Ising model on the pyrochlore lattice, with J₁, J₂, J₃′, J₄ and J₅

The infinite pyrochlore lattice has sites (0,0,0), (1,1,0), (1,0,1), (0,1,1), repeated with periods (2,2,0), (2,0,2) and (0,2,2), with metric R² = x² + y² + z². Each site has a spin σ = ±1, and H = Σ J σᵢσⱼ, counting each pair once, with couplings labelled by symmetry class.

class | R² | example | pairs per site
1 | 2 | (0,0,0) to (1,1,0) | 3
2 | 6 | (0,0,0) to (2,−1,1) | 6
3′ | 8 | (0,0,0) to (2,2,0), a site at its midpoint | 3
4 | 10 | (0,0,0) to (−3,1,0) | 6
5 | 14 | (0,0,0) to (3,2,1) | 12

Bound the ground-state energy per site, E₀, for (J₁, J₂, J₃′, J₄, J₅) = (4, −1, −1, 1, 1), (10, 11, 5, −5, −4), (−5, 1, −2, 2, 1) and (12, −7, 7, 10, 7).

With spatial averages C = ⟨σᵢσⱼ⟩, the energy per site is E = 3J₁C₁ + 6J₂C₂ + 3J₃′C₃′ + 6J₄C₄ + 12J₅C₅. An inequality that holds in every state of a small cluster can be averaged over all the cluster's symmetry images. That makes it a linear constraint on these moments in any configuration, periodic or not. Below, a, b, c, … are the values on a cluster's sites, in order, and brackets give the classes of their pairs. Each step adds a constraint that the last optimum violates, and minimizes E again. The steps were picked from a wider search, with the final certificate known.

For (4, −1, −1, 1, 1), E = 12C₁ − 6C₂ − 3C₃′ + 6C₄ + 12C₅. Term by term, E ≥ −39 at the moments (C₁, C₂, C₃′, C₄, C₅) = (−1, 1, 1, −1, −1).
On the equilateral triangle a (3,1,−2), b (0,0,0), c (2,3,1) [all pairs in class 5], ⟨(a+b+c)²⟩ = 3 + 6C₅ ≥ 1, as the sum is odd, so L₁ = 1 + 3C₅ ≥ 0. It was −2 at the last optimum; now linear programming gives E ≥ −31 at (−1, 1, 1, −1, −1/3).
On the equilateral triangle a (0,0,0), b (1,1,0), c (1,0,1) [all pairs in class 1], (a+b+c)² ≥ 1 gives L₂ = 1 + 3C₁ ≥ 0. It was −2; now E ≥ −23 at (−1/3, 1, 1, −1, −1/3).
On (3,0,−1), (0,0,0), (2,2,0) [ac in class 2; bc in 3′; ab in 4], (a+b−c)² ≥ 1 gives L₃ = 1 − C₂ − C₃′ + C₄ ≥ 0. It was −2; now E ≥ −17 at (−1/3, 1, −1, −1, −1/3).
On (0,0,0), (−1,3,0), (−3,0,1) [ab, ac in 4; bc in 5], (a+b+c)² ≥ 1 gives L₄ = 1 + 2C₄ + C₅ ≥ 0. It was −4/3; now E ≥ −15 at (−1/3, 1, −1/3, −1/3, −1/3).
On (0,0,0), (1,1,0), (2,−1,1) [ab in 1; ac, bc in 2], (a+b−c)² ≥ 1 gives L₅ = 1 + C₁ − 2C₂ ≥ 0. It was −4/3; now E ≥ −13 at (−1/3, 1/3, 1/3, −1/3, −1/3).
On a (2,1,−1), b (0,0,0), c (2,2,0), d (1,0,1), e (0,1,1) [ac, bd, be, de in 1; ab, ad, cd, ce in 2; ae, bc in 3′], ⟨(b+d+e−a−c)²⟩ = 5 + 8C₁ − 8C₂ − 4C₃′ ≥ 1, so L₆ = 1 + 2C₁ − 2C₂ − C₃′ ≥ 0. It was −2/3; now E ≥ −11 at (−1/3, 1/3, −1/3, −1/3, −1/3).
The certificate is E + 11 = 3L₁ + 2L₂ + 3L₄ + 3L₆, in which no term is negative. From above, a search of periodic cells suggests σ = −1 only where x ≡ 1 mod 2 (4-site cell). Per cell 8 of 12, 16 of 24, 0 of 12, 16 of 24 and 32 of 48 pairs are antiparallel, and the moments are (−1/3, −1/3, 1, −1/3, −1/3), so E₀ = −11.
Relative to the ordering energy (a uniformly random configuration’s energy minus this one’s), 11, the gap went 255%, 182%, 109%, 55%, 36%, 18%, 0, and dropping one constraint reopens it to 55% (L₁), 36% (L₂), 36% (L₄) or 18% (L₆).

For (10, 11, 5, −5, −4), E = 30C₁ + 66C₂ + 15C₃′ − 30C₄ − 48C₅. With L₁ to L₆, E ≥ −169 at (−1/3, −1, −1, 1, 1).
On (1,2,−1), (3,−1,0), (0,0,0) [ac in 2; bc in 4; ab in 5], (a−b+c)² ≥ 1 gives L₇ = 1 + C₂ − C₄ − C₅ ≥ 0. It was −2; now E ≥ −109 at (−1/3, −1, −1, −1, 1).
On (2,2,0), (1,0,1), (3,1,2) [all pairs in class 2], (a+b+c)² ≥ 1 gives L₈ = 1 + 3C₂ ≥ 0. It was −2; now E ≥ −85 at (−1/3, −1/3, −1, −1/3, 1).
On (0,0,0), (2,3,1), (3,1,2) [bc in 2; ab, ac in 5], (b+c−a)² ≥ 1 gives L₉ = 1 + C₂ − 2C₅ ≥ 0. It was −4/3; now E ≥ −73 at (−1/3, −1/3, −1, 1/3, 1/3).
On (3,−1,0), (0,0,0), (2,2,0) [bc in 3′; ab, ac in 4], (b+c−a)² ≥ 1 gives L₁₀ = 1 + C₃′ − 2C₄ ≥ 0. It was −2/3; now E ≥ −63 at (−1/3, −1/3, −1, 0, 1/3).
On a (1,2,−1), b (0,0,0), c (2,2,0), d (0,1,1), e (3,1,2) [ac, bd in 1; ab, ad, cd, ce in 2; bc in 3′; de in 4; ae, be in 5], ⟨(a+b+c+d−e)²⟩ = 5 + 4C₁ + 4C₂ + 2C₃′ − 2C₄ − 4C₅ ≥ 1, so L₁₁ = 2 + 2C₁ + 2C₂ + C₃′ − C₄ − 2C₅ ≥ 0. It was −1; now E ≥ −53 at (−1/3, −1/3, 1/3, 1/3, 1/3).
On a (2,1,−1), b (0,0,0), c (2,2,0), d (−1,3,0), e (1,0,1), add these lines, whose means follow the arrows:
  ac + be → 2C₁
  ab + ae + ce → 3C₂
  bc → C₃′
  −(bd + cd) → −2C₄
  −(ad + de) → −2C₅
Over 2⁵ states the least sum is −2, so L₁₂ = 2 + 2C₁ + 3C₂ + C₃′ − 2C₄ − 2C₅ ≥ 0. It was −2/3; now E ≥ −43 at (−1/3, −1/3, −1/3, −1/3, 1/3).
The certificate is E + 43 = 4L₈ + 9L₉ + 15L₁₂. Take σ = −1 only at (0,2,−2), (1,3,−2), (0,0,0), (1,1,0), (−2,2,0), (3,3,0), (1,0,1), (0,1,1), (3,2,1), (−2,3,1), (−2,0,2), (3,1,2), (−1,0,3), (2,1,3), (1,2,3), (0,3,3), with periods (0,4,0), (4,0,4), (4,0,−4) (32-site cell). Per cell 48 of 96, 128 of 192, 64 of 96, 96 of 192 and 128 of 384 pairs are antiparallel, and the moments are (0, −1/3, −1/3, 0, 1/3), so E₀ = −43.
Relative to the ordering energy, 43, the gap went 293%, 153%, 98%, 70%, 47%, 23%, 0, and dropping one constraint reopens it to 19% (L₈), 28% (L₉) or 23% (L₁₂). The simpler choice of σ = +1 only where z ≡ 0 mod 3 (12-site cell) has moments (1/9, −1/3, 1/9, 5/9, 1/9), so the certificate's nonzero term is L₉ = 4/9, and it lies 9·(4/9) = 4 above the lower bound.

For (−5, 1, −2, 2, 1), E = −15C₁ + 6C₂ − 6C₃′ + 12C₄ + 12C₅. With L₁ to L₁₂, E ≥ −31 at (1, −1/3, 1, −1/3, −1/3).
On (−2,−2,0), (0,0,0), (1,0,1) [bc in 1; ab in 3′; ac in 5], (a−b+c)² ≥ 1 gives L₁₃ = 1 − C₁ − C₃′ + C₅ ≥ 0. It was −4/3; now E ≥ −23 at (1, −1/3, 1/3, −2/3, 1/3).
On (−1,−1,0), (0,0,0), (1,0,1) [ab, bc in 1; ac in 2], (a−b+c)² ≥ 1 gives L₁₄ = 1 − 2C₁ + C₂ ≥ 0. It was −4/3; now E ≥ −17 at (1/3, −1/3, 7/9, −5/9, 1/9).
On (0,0,0), (2,2,0), (1,0,1) [ac in 1; bc in 2; ab in 3′], (b+c−a)² ≥ 1 gives L₁₅ = 1 − C₁ + C₂ − C₃′ ≥ 0. It was −4/9, but (1/3, −1/3, 1/3, −1/3, −1/3) still reaches −17.
On a (−1,0,−1), b (2,1,−1), c (0,0,0), d (2,2,0), e (0,1,1) [ac, bd, ce in 1; ae, bc, de in 2; be, cd in 3′; ab in 4; ad in 5], ⟨(a−b−c+d+e)²⟩ = 5 − 6C₁ + 6C₂ − 4C₃′ − 2C₄ + 2C₅ ≥ 1, so L₁₆ = 2 − 3C₁ + 3C₂ − 2C₃′ − C₄ + C₅ ≥ 0. It was −2/3; now E ≥ −83/5 at (7/15, −1/15, 1/5, −1/3, −1/3).
On a (−1,0,−1), b (0,0,0), c (1,1,0), d (−2,−1,1), e (0,2,2) [ab, bc in 1; ac, ad, bd, ce in 2; be in 3′; ae, cd, de in 5], ⟨(a−b+c+d+e)²⟩ = 5 − 4C₁ + 4C₂ − 2C₃′ + 6C₅ ≥ 1, so L₁₇ = 2 − 2C₁ + 2C₂ − C₃′ + 3C₅ ≥ 0. It was −4/15; now E ≥ −381/23 at (11/23, −1/23, 7/23, −9/23, −5/23).
On a (0,−1,−1), b (3,−1,0), c (0,0,0), d (2,2,0), e (2,−1,1), f (0,1,1), g (2,0,2), add:
  −(ac + be + cf + eg) → −4C₁
  bg + ce + df + fg → 4C₂
  af − (cd + cg + ef) → −2C₃′
  ab + bd − (bc + de) → 0, in class 4
  ad + ag + bf → 3C₅
  dg − ae → 0, in a further class 3, with R² = 8
Over 2⁷ states the least sum is −3, so L₁₈ = 3 − 4C₁ + 4C₂ − 2C₃′ + 3C₅ ≥ 0. It was −8/23; now E ≥ −33/2 at (1/2, 0, 1/2, −1/2, 0).
The certificate is E + 33/2 = (3/8)L₃ + (93/16)L₄ + (9/2)L₁₃ + (33/8)L₁₄ + (9/16)L₁₈. Take σ = +1 only where x + y − z ≡ 0 mod 8 (8-site cell). Per cell 6 of 24, 24 of 48, 6 of 24, 36 of 48 and 48 of 96 pairs are antiparallel, which matches the optimum, so E₀ = −33/2.
Relative to the ordering energy, 33/2, the gap went 88%, 39%, 3.0%, 3.0%, 0.61%, 0.40%, 0, and dropping one constraint reopens it to 42% (L₄), 9.1% (L₁₃), 20% (L₁₄) or 0.40% (L₁₈). Dropping just L₃ costs nothing. As C₁ = 1/2 + (1/8)L₃ − (1/16)L₄ − (1/2)L₁₃ − (5/8)L₁₄ + (3/16)L₁₈, any configuration within ε of E₀ has 1/2 − (5/33)ε ≤ C₁ ≤ 1/2 + (1/3)ε.

For (12, −7, 7, 10, 7), E = 36C₁ − 42C₂ + 21C₃′ + 60C₄ + 84C₅. With L₁ to L₁₈, E ≥ −95 at (−1/3, 1/3, −1, −1/3, −1/3).
On a (0,0,0), b (−3,1,0), c (−3,0,1), d (0,1,1), e (0,2,2), add:
  ad + bc + de → 3C₁
  ae → C₃′
  ab + ac + bd + cd → 4C₄
  be + ce → 2C₅
Over 2⁵ states the least sum is −2, so L₁₉ = 2 + 3C₁ + C₃′ + 4C₄ + 2C₅ ≥ 0. It was −2; now E ≥ −85 at (1/3, 2/3, −1, −1/3, −1/3).
On a (3,0,−1), b (2,1,−1), c (2,−2,0), d (3,−1,0), e (0,0,0), f (4,0,0), g (1,1,0), k (2,2,0), l (3,−2,1), m (0,1,1), o (4,1,1), p (3,2,1), r (3,1,2), s (3,0,3), t (2,1,3), add:
  ad + bg + df + gk + or + pr → 6C₁
  −(ac + ag + ak + ao + bd + be + bf + bp + do + fl + fp + fr + gp + km + ko + kr + os + pt) → −18C₂
  cg + de + ds + gt + lr + mr → 6C₄
  am + bl + cm + co + cr + cs + dm + dt + el + ep + er + et + ft + gl + gs + ks + lt + ms → 18C₅
Over 2¹⁵ states the least sum is −12, so L₂₀ = 2 + C₁ − 3C₂ + C₄ + 3C₅ ≥ 0. It was −1; now E ≥ −71 at (1/3, 1/3, −1, −1/3, −1/3).
On a (2,0,−2), b (0,2,−2), c (0,−1,−1), d (−1,0,−1), e (3,0,−1), f (2,1,−1), g (1,2,−1), k (0,3,−1), l (0,0,0), m (1,1,0), o (2,2,0), p (2,−1,1), r (1,0,1), s (0,1,1), t (−1,2,1), u (3,2,1), v (2,3,1), w (2,0,2), β (0,2,2), add:
  3(af + bg + cl + dl + ef + gk + ou + ov + pr + rw + st + sβ) + 2(fg + fo + go + lr + ls + rs) − 4(fm + gm + lm + mo + mr + ms) → 24C₁
  2(ag + bf + cr + ds + eo + fl + fr + fu + gl + gs + gv + ko + lp + lt + or + os + rβ + sw) − 4(am + bm + cm + dm + em + km + mp + mt + mu + mv + mw + mβ) → −12C₂
  5(ao + bo + cs + dr + eg + fk + fv + gu + lw + lβ + ps + rt) + 4(fs + gr + lo) → 72C₃′
  5(ad + ap + bc + bt + ce + dk + ew + kβ + pu + tv + uβ + vw) + 3(ar + bs + cg + df + el + fw + gβ + kl + op + ot + rv + su) → 96C₄
  4(ak + au + be + bv + ct + cw + dp + dβ + ev + ku + pβ + tw) + 3(as + br + co + do + es + ft + fβ + gp + gw + kr + lu + lv) → 84C₅
Over 2¹⁹ states the least sum is −72, so L₂₁ = 6 + 2C₁ − C₂ + 6C₃′ + 8C₄ + 7C₅ ≥ 0. It was −14/3; now E ≥ −415/7 at (1/21, 5/21, −1/7, −1/3, −1/3).
On a cluster of 19 sites, optimized weights (not listed), checked on all 2¹⁹ states, give L₂₂ = 59 + 42C₁ − 11C₂ + 33C₃′ + 99C₄ + 82C₅ ≥ 0. It was −20/3; now E ≥ −2455/42 at (−29/126, 5/21, −53/126, −1/18, −1/3).
On a (1,3,−2), b (3,0,−1), c (0,0,0), d (1,1,0), e (0,1,1), add:
  cd + ce + de → 3C₁
  bd → C₂
  ad → C₃′
  bc → C₄
  ab + ac + ae + be → 4C₅
Over 2⁵ states the least sum is −2, so L₂₃ = 2 + 3C₁ + C₂ + C₃′ + C₄ + 4C₅ ≥ 0. It was −11/42; now E ≥ −142889/2465 at (−293/1479, 677/2465, −3037/7395, −761/7395, −719/2465).
The certificate is E + 142889/2465 = (19/493)L₁₉ + (31804/2465)L₂₀ + (104/85)L₂₁ + (879/2465)L₂₂ + (4567/2465)L₂₃. Take σ = −1 only at (1,−1,−2), (0,2,−2), (1,3,−2), (1,−2,−1), (0,0,0), (1,1,0), (1,5,0), (1,0,1), (3,2,1), (0,5,1), (0,−2,2), (3,1,2), (1,3,2), (1,−2,3), (1,2,3), (0,3,3), (1,0,5), (0,1,5), with periods (4,0,0), (2,6,0), (2,0,6) (36-site cell). Per cell 64 of 108, 80 of 216, 72 of 108, 128 of 216 and 256 of 432 pairs are antiparallel, and the moments are (−5/27, 7/27, −1/3, −5/27, −5/27), so −142889/2465 ≤ E₀ ≤ −461/9. The gap, (31804/2465)·(8/27) + (104/85)·(16/27) + (879/2465)·(104/27) + (4567/2465)·(4/9) = 149636/22185, comes from L₂₀ = 8/27, L₂₁ = 16/27, L₂₂ = 104/27 and L₂₃ = 4/9. The search did not close it.
Relative to the ordering energy, 461/9, the gap went 85%, 66%, 39%, 16%, 14%, 13%, and dropping one constraint widens it to 32% (L₂₀), 18% (L₂₁), 16% (L₂₂) or 14% (L₂₃). Dropping another loses only 0.020% (L₁₉) of that energy. The simpler choice of σ = −1 only at (1,2,−1), (0,0,0), (2,2,0), (−1,3,0), (1,0,1), (0,1,1), (−1,2,1), (−2,3,1), (−2,0,2), (−1,1,2), (0,2,2), (1,3,2), (−1,0,3), (2,1,3), (0,3,3), (1,1,4), with periods (0,4,0), (4,0,4), (4,0,−4) (32-site cell) has moments (0, 1/3, −1/3, 0, −1/3), so the certificate's nonzero terms are L₁₉ = 1, L₂₁ = 4/3, L₂₂ = 17 and L₂₃ = 2/3, and it lies (19/493)·1 + (104/85)·(4/3) + (879/2465)·17 + (4567/2465)·(2/3) = 22104/2465 above the lower bound.

The searches whose results were kept took 4 s.